Periodic minorants for the fluxonium potential 4φ² + 6 cos φ − 0.6 cos 2φ

A Josephson junction shunted by an inductor, at half a flux quantum, has H = 4n² + V in units of its charging energy, with V = 4φ² + 6 cos φ − 0.6 cos 2φ. Here n = −i d/dφ, and φ runs over the whole line. Bound the two lowest levels, E₀ and E₁.

Bounds, including those on π² and E₁ − E₀, are rounded outwards (lower ones down, upper ones up). Gaps come from the printed numbers.

Replacing the cosines by −6.6 leaves an oscillator of frequency 8, so E₀ ≥ −2.60 and E₁ ≥ 5.40. To do better, take a whole number M, put z = cos(φ/M), and keep the first J of the positive terms in φ² = M²[2(1 − z) + (1/3)(1 − z)² + (4/45)(1 − z)³ + …], for |φ| ≤ πM. Neumann cuts at ±πM only lower the levels, so in each parity the lesser of the inner level and the least V outside is a lower bound. With M = 1, V > 32.6 outside, as π² > 9.8, and J = 1 gives V ≥ −1.2z² − 2z + 8.6 inside. The inner problem's lowest even and odd states ψ have the sign of a factor G, so μₜ = ∫zᵗGψ dφ are moments of a positive measure (Handy and Bessis). Write (H − E)Gh(z) = GR, with primes for d/dz. Then ∫GRψ dφ = 0 is their recursion.
For E₀, with G = 1 and μ₀ = 1:
  R = (4z² − 4)h″ + 4zh′ + (−1.2z² − 2z + 8.6 − E)h
  −1.2μₜ₊₂ − 2μₜ₊₁ + [0.2(20t² + 43) − E]μₜ − 4t(t − 1)μₜ₋₂ = 0
  μ₂ = (43 − 5E − 10μ₁)/6
  μ₃ = (−215 + 25E + 239μ₁ − 15Eμ₁)/18
  μ₄ = (17297 − 2740E + 75E² − 6080μ₁ + 300Eμ₁)/108
At E = 7.2,
  h = z² + 3z + 6.7
  h′ = 2z + 3
  h″ = 2
  R = −1.2z⁴ − 5.6z³ + 3.36z² + 2.8z + 1.38
R is positive for −1 < z < 1. As h > 0 too, the local energy E + R/h exceeds E, and E₀ > 7.2 (Barta).
For E₁, with G = sin(φ/2) and μ₀ = 1:
  R = (4z² − 4)h″ + (8z + 4)h′ + (−1.2z² − 2z + 9.6 − E)h
  −1.2μₜ₊₂ − 2μₜ₊₁ + [0.8(5t² + 5t + 12) − E]μₜ + 4tμₜ₋₁ − 4t(t − 1)μₜ₋₂ = 0
  μ₂ = (48 − 5E − 10μ₁)/6
  μ₃ = (−180 + 25E + 314μ₁ − 15Eμ₁)/18
  μ₄ = (25272 − 3490E + 75E² − 7460μ₁ + 300Eμ₁)/108
At E = 9.8,
  h = z² + 3.4z + 14
  h′ = 2z + 3.4
  h″ = 2
  R = −1.2z⁴ − 6.08z³ + 0.2z² + 6.52z + 2.8
R is positive for −1 < z < 1, with minimum 0.10 at z ≈ −0.643. Also h > 0, so E₁ > 9.8.

The table has the best bounds found for other M and J too, each with an exactly checked h. Diagonalization guides the choice of M, E and the highest moment, and the times leave out the lower orders run first. The gap is from E₀'s lower bound to its best upper bound, which is given below, relative to E₁ − E₀ ≈ 5.88.

M | J | highest moment in either parity | E₀ ≥ | E₁ ≥ | gap | seconds
1 | 1 | 8 | 7.48 | 9.9 | 0.14 | 0.2
1 | 2 | 8 | 8.07 | 12.4 | 0.040 | 0.2
2 | 1 | 12 | 8.18 | 13.61 | 0.021 | 0.2
2 | 3 | 16 | 8.3042 | 14.172 | 3.1×10⁻⁴ | 0.3
3 | 4 | 24 | 8.306022 | 14.18545 | 3.2×10⁻⁶ | 0.7
4 | 8 | 32 | 8.3060407998 | 14.185618963 | 2.7×10⁻¹⁰ | 2

For M = 2 and J = 3 the potential is (−216z⁴ − 64z³ + 1188z² − 2112z + 1447)/45. Moments up to z⁴, z⁸, z¹² and z¹⁶ give E₀ ≥ 5.3, 8.239, 8.3040 and 8.3042.

From above, a Gaussian of variance v, and φ times it, have the energies
  1/v + 4v + 6 exp(−0.5v) − 0.6 exp(−2v)
  3/v + 12v + 6(1 − v) exp(−0.5v) − 0.6(1 − 4v) exp(−2v)

oscillator states of each parity | v | E₀ ≤ | E₁ ≤
1 | 0.8 | 8.351 | 14.43
4 | 0.5 | 8.3060424 | 14.1856227
12 | 0.5 | 8.3060408014 | 14.185618976
45 | 0.2 | 8.3060408019 | 14.185618976

So the best bounds put the transition energy E₁ − E₀ in [5.8795781616, 5.8795781762].